Moment hierarchy for the mixed-field Ising antiferromagnet on a partly triangle-decorated deltoidal trihexagonal lattice, J = (0.3, 0.3, 0.6, 1), g = 1.2, h = 0.6

Spins 1/2 with Pauli matrices X, Y, Z sit on the infinite deltoidal trihexagonal lattice with an extra site joined to both ends of each bond of one kind. Its 2D cell has twelve sites (A1 to A3, B, C1, C2, D1 to D6), and B(−1,1) is B shifted by (−1,1) cells. Each cell's 24 bonds form four symmetry classes:
class 1, J₁ = 0.3: A1–B, A1–B(−1,1), A2–B, A2–B(0,1), A3–B, A3–B(−1,0) (original bonds, making a connected net)
class 2, J₂ = 0.3: A1–C1, A1–C2, A2–C1(1,0), A2–C2, A3–C1, A3–C2(0,−1) (original bonds, making a connected net)
class 3, J₃ = 0.6: A1–D4, A1–D6, A2–D3, A2–D5(1,0), A3–D1, A3–D2 (making three-site paths)
class 4, J₄ = 1: C1–D2, C1–D5, C1–D6, C2–D1(0,1), C2–D3, C2–D4 (making three-arm stars)
H = Σ J ZᵢZⱼ − h Σ Xᵢ − g Σ Zᵢ counts each bond once, with g = 1.2 and h = 0.6. Bound the ground-state energy per site, e.

Bounds and proved ranges are rounded outwards (lower ends down, upper ends up), and a tiny safety margin can shift even round values. Gaps and percentages come from the printed numbers.

Let z₁, z₂, z₃, z₄ be the means of ⟨ZZ⟩ over each class, x(A), x(B), x(C), x(D) those of ⟨X⟩ over each letter's sites and m(A), m(B), m(C), m(D) those of ⟨Z⟩ over each letter's sites. Then e = 0.15 z₁ + 0.15 z₂ + 0.3 z₃ + 0.5 z₄ − 0.15 x(A) − 0.05 x(B) − 0.1 x(C) − 0.3 x(D) − 0.3 m(A) − 0.1 m(B) − 0.2 m(C) − 0.6 m(D). A site's X term anticommutes with its half of its bonds plus its Z term, of norm 2.4 at an A site, 2.1 at a B site, 3.15 at a C site and 2 at a D site. Their squares add, so e ≥ −(1/4)√(0.6² + 2.4²) − (1/12)√(0.6² + 2.1²) − (1/6)√(0.6² + 3.15²) − (1/2)√(0.6² + 2²) ≥ −2.3790.

Any state bounds e from above. These repeat a unit along the given cell vectors, perhaps with commuting or disjoint gates on top, so that interval arithmetic can evaluate them on the infinite lattice.
optimized unit | repeated by | e ≤
twelve unentangled spins | (1,0) (0,1) | −1.2211
twelve spins with 24 commuting gates exp(−iθSᶻSᶻ), one a bond, in local axes | (1,0) (0,1) | −1.2343
one 12-site cluster | (1,0) (0,1) | −1.2312
two 12-site clusters joined by six 4-site gates | (1,0) (1,−2) | −1.2327

The matrix ⟨P†Q⟩ over any list of operators is positive semidefinite in every state. A ground state averaged over symmetries keeps its energy, so entries can be equated under translations and 12 point operations, and many vanish or coincide by spin symmetries and time reversal. Optimizing over the remaining entries, or moments, is a semidefinite program, whose dual certificate is verified in interval arithmetic. Lists are centred on A1, B, C1 and D1, with 1 included, and reach is the sum of an operator's sites' distances from the centre, in bonds. For example, with A1, B, C1, D4 as sites 0 to 3, the matrix's real part includes
P \ Q | Z₀ | Z₁ | Z₂ | Z₃ | iY₀
Z₀ | 1 | z₁ | z₂ | z₃ | x(A)
Z₁ | z₁ | 1 | ⟨Z₁Z₂⟩ | ⟨Z₁Z₃⟩ | 0
Z₂ | z₂ | ⟨Z₁Z₂⟩ | 1 | ⟨Z₂Z₃⟩ | 0
Z₃ | z₃ | ⟨Z₁Z₃⟩ | ⟨Z₂Z₃⟩ | 1 | 0
iY₀ | x(A) | 0 | 0 | 0 | 1

rung | operators added (how many at each centre) | moments | e ≥ | relative gap to −1.2343 | seconds
1 | X, Y, Z to reach 1 (21+21+21+9); H's own bond strings to reach 1 (6+6+6+2) | 108 | −1.2428 | 0.69% | <0.1
2 | X, Y, Z to reach 2 (63+93+48+33); H's own bond strings to reach 2 (8+6+9+3) | 387 | −1.2393 | 0.41% | 0.4
3 | other Pauli strings on bonds to reach 2 (64+48+72+24) | 1269 | −1.2366 | 0.19% | 2
4 | X, Y, Z to reach 3 (159+183+102+78); H's own bond strings to reach 6 (88+96+54+40) | 4309 | −1.2361 | 0.15% | 32

Starting from rung 3's −1.2366, each group of operators is either dropped or extended by one shell, and the extensions' gains were used to choose rung 4:
operators | e ≥ if dropped | next reach (how many) | moments | e ≥ if extended
X, Y, Z | −1.2402 | 3 (159+183+102+78) | 2663 | −1.2362
H's own bond strings | −1.2366 | 3 (26+36+21+11) | 1650 | −1.2365
other Pauli strings on bonds | −1.2393 | not run | – | –
Dropping X, Y, Z costs most, 0.0036 or 157% of that rung's gap. Of the extensions that were run, that of X, Y, Z gains most, 0.0004 or 17% of that rung's gap.

Rung 4 raises the −2.3790 found by hand to −1.2361, with a separate certificate that isn't printed. So −1.2361 ≤ e ≤ −1.2343. Minimizing and maximizing a mean under rung 3 and e ≤ −1.2343 bounds it too.
symmetry-averaged mean | rung 4, uncertified | best trial state | proved range
z₁ | −0.127 | −0.148 | −0.430 to 0.108
z₂ | −0.591 | −0.663 | −0.780 to −0.293
z₃ | 0.562 | 0.639 | not run
z₄ | −0.900 | −0.905 | not run
x(A) | 0.738 | 0.697 | not run
x(B) | 0.892 | 0.942 | not run
x(C) | 0.293 | 0.277 | not run
x(D) | 0.335 | 0.337 | not run
m(A) | 0.611 | 0.688 | not run
m(B) | 0.050 | −0.076 | not run
m(C) | −0.950 | −0.958 | not run
m(D) | 0.939 | 0.940 | 0.909 to 0.963
ZZ on A1–A2 (2 steps) | 0.418 | not run | 0.132 to 0.671
ZZ on A1–D2 (2 steps) | 0.574 | not run | 0.278 to 0.756
ZZ on A1–D1 (3 steps) | 0.573 | not run | 0.272 to 0.758
ZZ on A1–C1(1,0) (3 steps) | −0.583 | not run | not run
ZZ on A1–D4(−1,0) (4 steps) | 0.573 | not run | not run

At other values of h, rung 3 and a state with commuting gates, its repeating unit and angles chosen afresh for each row, give these bounds, beside some of the rung's uncertified means:
h | e ≥ | e ≤ | relative gap | x(A) | x(B) | x(C) | x(D) | ZZ on A1–A2
0 | −1.1001 | −0.9999 | 10% | 0.00 | 0.00 | 0.00 | 0.00 | 1.00
0.2 | −1.1145 | −1.1144 | 0.0090% | 0.17 | 0.34 | 0.08 | 0.12 | 0.97
0.4 | −1.1588 | −1.1584 | 0.035% | 0.38 | 0.68 | 0.16 | 0.24 | 0.84
0.8 | −1.3430 | −1.3406 | 0.18% | 0.89 | 0.84 | 0.45 | 0.43 | 0.19
1 | −1.4674 | −1.4646 | 0.19% | 0.92 | 0.85 | 0.59 | 0.53 | 0.13
1.4 | −1.7605 | −1.7567 | 0.22% | 0.94 | 0.88 | 0.80 | 0.70 | 0.09